Delsarte–Yudin bounds for 69 axes on ℝP³ with the frame potential (1 − r²)⁷

N = 69 undirected axes in ℝ⁴ act as classical particles. Two at an angle θ have the distance r = sin θ. (As unit quaternions they are orientations of a rigid body, and θ is half the rotation angle.) The energy E sums (1 − r²)⁷ over all 2346 pairs, and E₀ is its minimum.

Bounds are rounded outwards (lower ones down, upper ones up). Gaps come from the printed bounds.

With t = cos²θ, a pair has f(t) = t⁷. The zonal polynomials of ℝP³ are P₁ = (4t − 1)/3, P₂ = (16t² − 12t + 1)/5, P₃ = (64t³ − 80t² + 24t − 1)/7, P₄ = (256t⁴ − 448t³ + 240t² − 40t + 1)/9, P₅ = (1024t⁵ − 2304t⁴ + 1792t³ − 560t² + 60t − 1)/11, … By the addition theorem, each structure factor S_k = 1 + (2/69) Σ_pairs P_k(t) is a sum of squares. For h = Σ c_k P_k,
E = 2380.5 c₀ − 34.5 h(1) + Σ_pairs (f − h) + 34.5 Σ_(k≥1) c_k S_k,
so E₀ ≥ 2380.5 c₀ − 34.5 h(1) if h ≤ f and c₁, c₂, … ≥ 0.

Where should h touch f? The uniform moments are ⟨t^j⟩ = 1/4, 1/8, 5/64, 7/128, 21/512, 33/1024, … If S₁ to S_m vanished, a particle's 68 partners would have Σ t^j = 69⟨t^j⟩ − 1 = 65/4, 61/8, 281/64, 355/128, 937/512, 1253/1024, … up to j = m. Rule m, the Gauss or Radau quadrature for these sums, puts w partners at each root t of a polynomial. As f's derivatives are nonnegative, its Hermite interpolant there is an h ≤ f. Each has c_k ≥ 0, and proves E₀ ≥ 34.5 Σ w f. The last column is the rule's own 1 + Σ w P_(m+1)(t), which no real configuration can make negative. All entries are calculated from the unrounded t and w.
m | polynomial | t (w) | f(t) | lower bound | S_(m+1)
1 | 272t − 65 | 0.239 (68) | 4.451×10⁻⁵ | 0.1 | −12
2 | t(130t − 61) | 0 (33.37), 0.469 (34.63) | 0, 0.005008 | 5.9 | −7.4
3 | 944t² − 648t + 49 | 0.087 (47.81), 0.600 (20.19) | 3.630×10⁻⁸, 0.02797 | 19.48 | −4.4
4 | t(784t² − 688t + 111) | 0 (21.14), 0.213 (32.99), 0.664 (13.88) | 0, 1.994×10⁻⁵, 0.05720 | 27.40 | −1.7
5 | 2176t³ − 2160t² + 480t − 13 | 0.031 (30.72), 0.279 (25.18), 0.682 (12.11) | 2.991×10⁻¹¹, 0.0001322, 0.06869 | 28.803 | 2.3
At m = 6, the rule has a root outside (0, 1). Rule 5 has S₇ = 4.4, S₈ = −3.4, S₉ = 2.2, S₁₀ = 0.69, S₁₁ = 1.4.

For an explicit h of degree 4, round the nodes to 0, 0.2, 0.2, 0.65, 0.65 (doubled where h is tangent). Calculated unrounded and shown to 5 decimals, f's divided differences are
order 0: 0, 0.00001, 0.00001, 0.04902, 0.04902
order 1: 0.00006, 0.00045, 0.10891, 0.52793
order 2: 0.00192, 0.24103, 0.93116
order 3: 0.36786, 1.53363
order 4: 1.7935
h = 0.00006t + 0.00192t(t − 0.2) + 0.36786t(t − 0.2)² + 1.7935t(t − 0.2)²(t − 0.65)
= −0.03224t + 0.39283t² − 1.51532t³ + 1.7935t⁴
= 0.02074 + 0.146 P₁ + 0.23142 P₂ + 0.17755 P₃ + 0.06305 P₄.
Here f − h = t(t − 0.2)²(t − 0.65)² f⁽⁵⁾(ξ)/120 ≥ 0, h(1) = 0.6388 and E₀ ≥ 27.3.

Rule 5 violates S₈ ≥ 0. Linear programs go further, with h ≤ f proved in interval arithmetic.
degree | k > 5 held at S_k ≈ 0 | nearest shells t (w) with w ≥ 0.01, uncertified | lower bound | next S_k ≤ −0.002 (k ≤ 20) | seconds
8 | 8 | 0.082 (21.32), 0.304 (21.16), 0.685 (11.77) | 28.903 | S₉ = −1.8 | 0.07
9 | 8, 9 | 0.156 (17.99), 0.339 (15.3), 0.687 (11.48) | 28.953 | S₁₂ = −0.63 | 0.07
12 | 8, 9, 12 | 0.163 (17.67), 0.342 (14.83), 0.687 (11.46) | 28.954 | S₁₅ = −0.50 | 0.08
15 | 8, 9, 12, 15 | 0.165 (17.32), 0.342 (14.71), 0.687 (11.46) | 28.955 | – | 0.09

The best of 1000 numerical descents has, numerically, 18 kinds of site, with t from 6×10⁻⁷ to 0.760. Its verified energy gives 28.955 ≤ E₀ ≤ 29.157. Relative to the upper bound, the gap is 100% at degree 1, 80% at 2, 33% at 3, 6.0% at 4, 1.2% at 5, 0.87% at 8, 0.70% at 9, 0.70% at 12 and 0.69% at 15.

Of the remaining gap of 0.202, Σ (f − h) supplies 46.3% (all shares are uncertified, and from unrounded values). Here the trial's pairs are assigned to the relaxed optimum's nearest shell in t:
r | partners, relaxed | partners, trial | share of gap
0.559 | 11.5 | 12.17 | 40.8%
0.811 | 14.7 | 13.16 | 4.9%
0.914 | 17.3 | 17.28 | 0.5%
0.979 | 6.60 | 8.35 | 0.1%
0.994 | 17.9 | 17.04 | under 0.1%
The S_k supply 53.7%, with 8.5% from those that the next table leaves out. Forbidding P_k at degree 15 adds the last column to the relative gap. A 0 means zero within the solvers' tolerance.
k | c_k | relaxed S_k | trial S_k | share of gap | loss
1 | 0.172 | 0 | 0.00022 | 0.6% | 99%
2 | 0.281 | 0 | 0.00012 | 0.6% | 96%
3 | 0.239 | 0 | 0.0017 | 7.0% | 70%
4 | 0.118 | 0 | 0.0029 | 5.9% | 31%
5 | 0.0286 | 0 | 0.039 | 19.3% | 3.6%
6 | 0 | 3.0 | 3.3 | 0% | 0
7 | 0 | 2.1 | 1.2 | 0% | 0
8 | 0.00203 | 0 | 0.34 | 11.8% | 0.50%

No slack term can exceed the gap, so a ground state has S₁ ≤ 0.202/(34.5c₁) ≤ 0.035.